Finite-size gap criteria for a qutrit chain with a matrix-product ground state

On an infinite chain with the states |0⟩, |1⟩, |2⟩, Ω has amplitudes ⋯A(s₁)A(s₂)⋯, where
A(0) = [[2,1], [2,1]]
A(1) = [[1,1], [1,−1]]
A(2) = [[1,2], [−1,−2]]
In H = Σhᵢ, each h projects 2 adjacent sites on the kernel of their density matrix in Ω. Bound the bulk gap Δ.

All bounds are rounded outwards (lower ones down, upper ones up). The percentage width comes from the printed bounds, as does the percentage after “at least”, which is rounded down.

The entries of A(s₁)A(s₂) give the 2-site states that occur in Ω:
(1,1): 6|00⟩ + 3|01⟩ + |02⟩ + 4|10⟩ + 2|11⟩ + 6|20⟩ + 3|21⟩ − |22⟩
(1,2): 3|00⟩ + |01⟩ + 2|02⟩ + 2|10⟩ + 3|20⟩ − |21⟩ − 2|22⟩
(2,1): 6|00⟩ + 3|01⟩ + |02⟩ + 2|12⟩ − 6|20⟩ − 3|21⟩ + |22⟩
(2,2): 3|00⟩ + |01⟩ + 2|02⟩ + 2|11⟩ + 4|12⟩ − 3|20⟩ + |21⟩ + 2|22⟩
They span 4 of 9 dimensions. Products of length 2 span all 2×2 matrices and 3 sites have exactly 4 zero-energy states. So on any longer stretch those differ only by their end indices, and Ω is the infinite chain's only one. The range of h is the orthogonal complement, spanned by these vectors:
|02⟩ − |12⟩ + |22⟩
|01⟩ − |10⟩ − 2|11⟩ + |12⟩ + |20⟩ + |22⟩
|00⟩ − 3|10⟩ + |20⟩
2|00⟩ − 4|01⟩ − |02⟩ + |10⟩ − |11⟩ + |22⟩
|00⟩ − 2|01⟩ + |02⟩ + |10⟩ − 2|11⟩ − |12⟩ − 2|20⟩ + 3|21⟩ − 2|22⟩

H² is H plus anticommutators, and only those of overlapping terms can be negative. Projectors obey {h₁,h₂} ≥ −c(h₁ + h₂), where c² is the largest eigenvalue x < 1 of h₁h₂. Its distinct blocks with such an x above 0:
On the 27 states connected to |000⟩ h₁ and h₂ have ranks 15 and 15; x = 0.829
So c ≤ 0.911: H² ≥ (1 − 2c)H has coefficient −0.822 and fails.

Finite-size criteria. Let εₘ be the least nonzero level of m consecutive terms. Here ε₅ ≥ 0.0818, so for weights wⱼ the translates of (Σwⱼhⱼ)² sum to at least ε₅(Σwⱼ)²H/5, by Cauchy–Schwarz. That sum counts the products of terms n apart with weight qₙ = Σwⱼwⱼ₊ₙ. Compared with q₁H², it lacks only products of commuting terms, which are ≥ 0, and h² = h bounds its excess.
Knabe's flat weights: w = (1, 1, 1, 1, 1), q = (5, 4, 3, 2, 1), so 4H² + H ≥ (5²/5)·0.0818H, which is empty unless ε₅ > 1/5.
Gosset and Mozgunov's j(m + 1 − j): w = (5, 8, 9, 8, 5), q = (259, 224, 154, 80, 25), so 224H² + 35H ≥ (35²/5)·0.0818H, which is empty unless ε₅ > 1/7.

The transfer map E(X) = ΣA(s)XA(s)ᵀ is [[6,5,5,6], [4,−1,1,−4], [4,1,−1,−4], [6,3,3,6]] on X₁₁,X₁₂,X₂₁,X₂₂. From (x + 4)(x + 2)(x − 4)(x − 12) = 0 its top eigenvalue is λ = 12, with left eigenvector L = [[6,3], [3,2]] and right R = diag(1, 1). The next in modulus is 4, so the correlation length is 0.910.

One site has density matrix [[35,16,8], [16,8,4], [8,4,5]]/48. A single mode Σₓe^(ikx)(Oₓ − ⟨O⟩)Ω is orthogonal to Ω, so Δ is at most its energy f/S, where f and S are the Fourier sums over all x of ⟨O₀†HOₓ⟩ and of the connected Cₓ = ⟨O₀†Oₓ⟩:
O | ⟨O⟩ | C₀, C₁, C₂ | f | k | S | Δ ≤
|0⟩⟨0| | 35/48 | 455/2304, 35/2304, 35/6912 | 1113115/4894884 − (9145/1087752) cos k | 0 | 35/144 | 0.902
|0⟩⟨1| | 1/3 | 1/18, −1/576, 7/3456 | 0.0648 − 0.0108 cos k | 0 | 115/2016 | 0.947
|0⟩⟨2| | 1/6 | 11/144, 1/72, 5/432 | 0.0542 + 0.0109 cos k | 0 | 8/63 | 0.513
|1⟩⟨0| | 1/3 | 89/144, −1/576, 7/3456 | 1.018 − 0.02109 cos k | 0 | 0.6195 | 1.61
|1⟩⟨1| | 1/6 | 5/36, 0, 0 | 0.225 + 0.00496 cos k | π | 5/36 | 1.59
|1⟩⟨2| | 1/12 | 7/72, −1/192, 1/384 | 0.163 − 0.00642 cos k | π | 167/1440 | 1.47
|2⟩⟨0| | 1/6 | 101/144, 1/72, 5/432 | 0.367 + 0.148 cos k | π | 127/180 | 0.311
|2⟩⟨1| | 1/12 | 23/144, −1/192, 1/384 | 0.0915 + 0.0214 cos k | π | 257/1440 | 0.393
|2⟩⟨2| | 5/48 | 215/2304, −5/2304, 55/6912 | 0.0275 − 0.00130 cos k | 0 | 245/2304 | 0.247
Optimizing a plane wave of one tensor B that replaces the A's on 1, 2, 3, 4, 5 sites (8, 24, 72, 216, 648 parameters, 2 s) gives Δ ≤ 0.1038, 0.1027, 0.1026, 0.1026, 0.1026 at k = π.

The lower bounds from each length follow, but no length makes a finite-size criterion positive. A semidefinite program also finds a γ for which H² − γH splits into positive m-term pieces and positive distant products, so Δ ≥ γ.
m | largest matrix | εₘ ≥ | unknowns in the program | γ | seconds
2 | 27 | 0.0894 | 15 | fails (≈ −0.048) | <0.01
3 | 81 | 0.0875 | 276 | 0.0791 | 0.1
4 | 243 | 0.0817 | 3003 | 0.1009 | 8
5 | 729 | 0.0818 | – | not run | 0.4

So 0.1009 ≤ Δ ≤ 0.1026, a width of 1.7% of the upper bound. The level ε₅ ≤ 0.0819, with 23, 43, 24, 8, 2% of its energy on successive terms, lies at least 18% below Δ: the ends put it inside the bulk gap.

Multiplying A(2) by t and rebuilding h gives these brackets, from γ on 3 terms and B on 4 sites:
t | correlation length | Δ
1/3 | 0.650 | 0.0100 to 0.283
1/2 | 0.710 | 0.0403 to 0.216
1 | 0.910 | 0.0791 to 0.103
2 | 1.18 | 0.0424 to 0.0478
3 | 1.13 | 0.0271 to 0.0315